Anticommutation bounds for the Kitaev model on a 16-site fragment of the honeycomb lattice

With Pauli matrices X, Y, Z on 16 sites, H is the sum of
XᵢXⱼ on i–j = 4–7, 5–8, 6–9, 10–13, 11–14, 12–16
YᵢYⱼ on i–j = 1–5, 3–6, 7–10, 8–11, 12–13, 14–15
ZᵢZⱼ on i–j = 2–3, 4–5, 6–7, 9–12, 10–11
Bound its lowest eigenvalue E₀.

Bounds are rounded outwards (lower ones down, upper ones up). Percentages come from the printed bounds.

The 17 terms alone give E₀ ≥ −17×1 = −17. If strings P anticommute in pairs, (Σ cP)² = Σ c². Split H into such groups, and add up their minima:
  X₄X₇ ≥ −1
  X₅X₈ + Y₁Y₅ + Z₄Z₅ ≥ −√3
  X₆X₉ + Y₃Y₆ + Z₆Z₇ ≥ −√3
  X₁₀X₁₃ + Y₇Y₁₀ + Z₁₀Z₁₁ ≥ −√3
  X₁₁X₁₄ + Y₁₄Y₁₅ ≥ −√2
  X₁₂X₁₆ + Y₁₂Y₁₃ + Z₉Z₁₂ ≥ −√3
  Y₈Y₁₁ ≥ −1
  Z₂Z₃ ≥ −1
So E₀ ≥ −3×1 − 4×√3 − √2 ≥ −11.343.

Halving some terms between two groups does better:
  X₄X₇ + 0.5Y₇Y₁₀ + 0.5Z₆Z₇ ≥ −√1.5
  X₅X₈ + Y₁Y₅ + Z₄Z₅ ≥ −√3
  X₆X₉ + 0.5Y₃Y₆ + 0.5Z₆Z₇ ≥ −√1.5
  X₁₀X₁₃ + 0.5Y₇Y₁₀ + 0.5Z₁₀Z₁₁ ≥ −√1.5
  0.5X₁₁X₁₄ + Y₈Y₁₁ + 0.5Z₁₀Z₁₁ ≥ −√1.5
  0.5X₁₁X₁₄ + Y₁₄Y₁₅ ≥ −√1.25
  X₁₂X₁₆ + Y₁₂Y₁₃ + Z₉Z₁₂ ≥ −√3
  0.5Y₃Y₆ + Z₂Z₃ ≥ −√1.25
So E₀ ≥ −4×√1.5 − 2×√3 − 2×√1.25 ≥ −10.600.

From above, take a stabilizer state with X₄X₇ = X₆X₉ = X₁₀X₁₃ = X₁₂X₁₆ = Y₁Y₅ = Y₈Y₁₁ = Y₁₄Y₁₅ = Z₂Z₃ = −1. The other 9 terms average 0, as each anticommutes with one of these (X₅X₈ with Y₁Y₅, X₁₁X₁₄ with Y₈Y₁₁, Y₃Y₆ with X₆X₉, Y₇Y₁₀ with X₄X₇, Y₁₂Y₁₃ with X₁₀X₁₃, Z₄Z₅ with X₄X₇, Z₆Z₇ with X₄X₇, Z₉Z₁₂ with X₆X₉, …). So E₀ ≤ −8×1 = −8.

A Lanczos vector on 65,536 states certifies E₀ ≤ −10.18307. Relative to that upper bound, the groups are 4.1% off and the stabilizer state 21%. A moment bound minimizes ⟨H⟩ requiring only ⟨O†O⟩ ≥ 0, for O in the span of 1 and:
  the 48 single Paulis (17 moments after symmetry): no gain over −17
  the 17 terms, knowing only which anticommute (Lovász): E₀ ≥ −10.599, 4.1% off
  the terms, with their true products (129 moments): E₀ ≥ −10.599, 4.1% off
  + all strings on a site or bond (161 moments, 0.1 s): E₀ ≥ −10.599, 4.1% off
  + products of touching terms (343 moments, 0.4 s): E₀ ≥ −10.202, 0.19% off
  + products of any two terms (1637 moments, 3 s): E₀ ≥ −10.18308, <0.001% off

Uncertified means of each type of term:
term | Lovász | last relaxation | a ground state
XX | −0.671 | −0.624 | −0.624
YY | −0.617 | −0.619 | −0.619
ZZ | −0.575 | −0.545 | −0.545